Delsarte–Yudin bounds for 42 particles on the sphere S³ with the soft-core repulsion 1/(1 + (r/1.5)⁶)

N = 42 classical particles lie on the unit sphere in ℝ⁴, and r is the chord between two. The energy E sums 1/(1 + (r/1.5)⁶) over all 861 pairs, and E₀ is its minimum. Particles may coincide.

Bounds are rounded outwards (lower ones down, upper ones up). Gaps and the slack on the trial come from the printed bounds.

Write 1/(1 + (r/1.5)⁶) as f(t), with t = x·y = 1 − r²/2. The zonal polynomials of S³ are P₁ = t, P₂ = (4t² − 1)/3, P₃ = 2t³ − t, P₄ = (16t⁴ − 12t² + 1)/5, P₅ = (16t⁵ − 16t³ + 3t)/3, … By the addition theorem, each structure factor S_k = 1 + (1/21) Σ_pairs P_k(t) is a sum of squares. For h = Σ c_k P_k,
E = 882 c₀ − 21 h(1) + Σ_pairs (f − h) + 21 Σ_(k≥1) c_k S_k,
so E₀ ≥ 882 c₀ − 21 h(1) if h ≤ f and c₁, c₂, … ≥ 0. Numerically f = 0.598 + 0.547 P₁ + 0.000239 P₂ − 0.151 P₃ − 0.0372 P₄ + 0.0293 P₅ + 0.0180 P₆ + … The negative P₃ term rules out h = f.

Linear programs find h, and interval arithmetic proves h ≤ f. The dual optimum (uncertified) gives a particle w partners at each contact point t, and its first negative S_k shows the least degree worth trying next.
degree | t (w) with w ≥ 0.01 | f(t) | lower bound | next S_k ≤ −0.002 (k ≤ 20) | seconds
1 | −0.417 (29.6), 1 (11.4) | 0.334, 1 | 446.15 | – | 0.02

The best of 300 descents puts the particles on 4 sites, to within r = 0.02: 2 sites holding 11 and 2 sites holding 10. Pairs of sites lie at t = −0.367 (×1), −0.333 (×4), −0.299 (×1). Its S_k start 0.0069, 4.7, 19, 9.6, 5.6, 14. Its verified energy gives 446.15 ≤ E₀ ≤ 447.87. Random positions average 514.91, so the correlation energy (the amount that the upper bound saves) is 67.04. Relative to the correlation energy, the gap is 2.6% at degree 1.

A short certificate is exactly
h = 0.5295 + 0.47 P₁,
with h ≤ f proved on 9 subintervals. It has h(1) = 0.9995 against f(1) = 1, so E₀ ≥ 446.02. Its slack on the trial is 1.85. From unrounded values, S₁ supplies 3.7% of that. The table shares out the rest, assigning the trial's pairs to the nearest local minimum of f − h.
t | P₁ | f | h | pairs | share of slack
−0.418 | −0.418 | 0.3331 | 0.3330 | 661 | 90.8%
1 | 1 | 1.0000 | 0.9995 | 200 | 5.5%

The same h gives E₀ ≥ 0.26475N² − 0.49975N for every N.
N | lower | trial's sites × occupancy | upper
40 | 403.61 | 4×10 | 405.16
41 | 424.55 | 1×11 + 3×10 | 426.29
42 | 446.02 | 2×11 + 2×10 | 447.87
43 | 468.03 | 3×11 + 1×10 | 469.92
44 | 490.56 | 4×11 | 492.45

Must particles come close? If all pairs have r ≥ r₀, h ≤ f is only needed there, and degree 20 gives E ≥ 446.29 for r₀ = 0.05, E ≥ 446.72 for r₀ = 0.1 and E ≥ 451.16 for r₀ = 0.2. The last exceeds the upper bound, so every ground state has a pair with r < 0.2.